The order of the levels of the attractive Hellmann potential

In the continuum in three dimensions, H = −½∇² + V(r) in atomic units, with V(r) = −(1 + 0.5e^(−r))/r. A level's label starts with its number of radial nodes plus ℓ + 1. In what order do the lowest levels come, and how short a proof does each step have?

Bounds are rounded outwards (lower ones down, upper ones up), and each staircase's heights away from the curve that it bounds, sometimes with an extra margin. Gaps between levels come from the printed numbers.

At a fixed energy ε, w = √r times the radial function obeys w″ = Qw in the variable ln r, with Q = (ℓ + ½)² + 2r²(V − ε). By Sturm's theorem its zeros count the sector's levels below ε, and raising Q can only remove zeros. So a staircase above Q can prove that one level is below ε, and a staircase below Q that the next is above. The table lists consecutive levels from a validated integration, with the running number of states, not counting spin. It then gives the gap to the next level, between the middles of their intervals and relative to the lower one's binding energy, a separating ε, and the fewest steps found for the two staircases, with at most 60 each and round radii.

level | E between | states | gap | ε | steps
1s | −0.8008 and −0.8007 | 1 | 81% | −0.3 | 5 + 4
2s | −0.1511 and −0.1510 | 2 | 11% | −0.139 | 41 + 38
2p | −0.1344 and −0.1343 | 5 | 53% | −0.1 | 7 + 7
3s | −0.06267 and −0.06266 | 6 | 7.1% | – | none found
3p | −0.05819 and −0.05818 | 9 | 4.1% | – | none found
3d | −0.05580 and −0.05579 | 14 | 39% | −0.049 | 9 + 9
4s | −0.03416 and −0.03415 | 15 | 5.3% | – | none found
4p | −0.032340 and −0.032339 | 18 | 3.0% | – | none found
4d | −0.031375 and −0.031374 | 23 | – | – | –

Three of these pairs of staircases are written out below. On a step of height ±k², let a be k times its length in ln r. Then y = w′/w becomes k(y + k tanh a)/(k + y tanh a) for +k², and k(y − k tan a)/(k + y tan a) for −k². A finite first step starts w at y = k, and the last step adds a zero if it's entered with y < −k. A wall is an infinitely high step, which starts w at zero or ends the count. Each row gives the radius where a step ends, its height (proved in interval arithmetic), a, the new y and the zeros so far. The proof itself uses unrounded a and y.

For 1s < −0.3, Q = 0.25 − 2r + 0.6r² − r e^(−r), and a staircase above Q must give at least one zero:
r | height | a | y | zeros
0.265 | 0.26 | – | 0.5099 | 0
0.65 | −0.44 | 0.5952 | 0.03998 | 0
2.55 | −1.13 | 1.453 | −6.786 | 0
4.8 | 4.44 | 1.333 | 2.749 | 1
∞ | wall | – | – | 1

For 2s > −0.3, Q = 0.25 − 2r + 0.6r² − r e^(−r), and a staircase below Q must give at most one zero:
r | height | a | y | zeros
0.076 | 0.03 | – | 0.1732 | 0
0.29 | −0.5 | 0.9469 | −0.6037 | 0
4.2 | −1.74 | 3.526 | −1.395 | 1
∞ | 2.37 | – | k ≈ 1.539 | 1

For 2p < −0.1, Q = 2.25 − 2r + 0.2r² − r e^(−r), and a staircase above Q must give at least one zero:
r | height | a | y | zeros
1.1 | 2.26 | – | 1.503 | 0
2 | −0.07 | 0.1582 | 0.7665 | 0
3.1 | −1.22 | 0.4841 | 0.1361 | 0
6.7 | −2.16 | 1.133 | −2.506 | 0
8.7 | −0.01 | 0.02612 | −7.266 | 0
14 | 13.46 | 1.745 | 4.418 | 1
∞ | wall | – | – | 1

For 3s > −0.1, Q = 0.25 − 2r + 0.2r² − r e^(−r), and a staircase below Q must give at most two zeros:
r | height | a | y | zeros
0.061 | 0.07 | – | 0.2646 | 0
0.205 | −0.32 | 0.6857 | −0.1434 | 0
0.51 | −1.03 | 0.9250 | −1.834 | 0
2.1 | −3.33 | 2.583 | −0.4251 | 1
9.1 | −4.79 | 3.209 | −0.5810 | 2
12 | −1.39 | 0.3261 | −1.176 | 2
∞ | 5.04 | – | k ≈ 2.245 | 2

For 3d < −0.049, Q = 6.25 − 2r + 0.098r² − r e^(−r), and a staircase above Q must give at least one zero:
r | height | a | y | zeros
2.8 | 6.26 | – | 2.502 | 0
4.4 | 1.25 | 0.5053 | 1.479 | 0
5.8 | −0.7 | 0.2311 | 0.9057 | 0
7.4 | −2.07 | 0.3505 | 0.3086 | 0
13 | −3.18 | 1.005 | −1.963 | 0
15.5 | −1.2 | 0.1927 | −3.348 | 0
19 | 3.63 | 0.3879 | −7.539 | 0
29 | 30.67 | 2.342 | 6.250 | 1
∞ | wall | – | – | 1

For 4s > −0.049, Q = 0.25 − 2r + 0.098r² − r e^(−r), and a staircase below Q must give at most three zeros:
r | height | a | y | zeros
0.061 | 0.07 | – | 0.2646 | 0
0.165 | −0.22 | 0.4667 | 0.02199 | 0
0.33 | −0.64 | 0.5545 | −0.4656 | 0
0.65 | −1.35 | 0.7876 | −2.732 | 0
2.15 | −3.85 | 2.347 | −0.3038 | 1
3.2 | −5.28 | 0.9138 | −3.962 | 1
18 | −9.96 | 5.451 | −0.2087 | 3
22.5 | −4 | 0.4463 | −1.227 | 3
∞ | 4.86 | – | k ≈ 2.205 | 3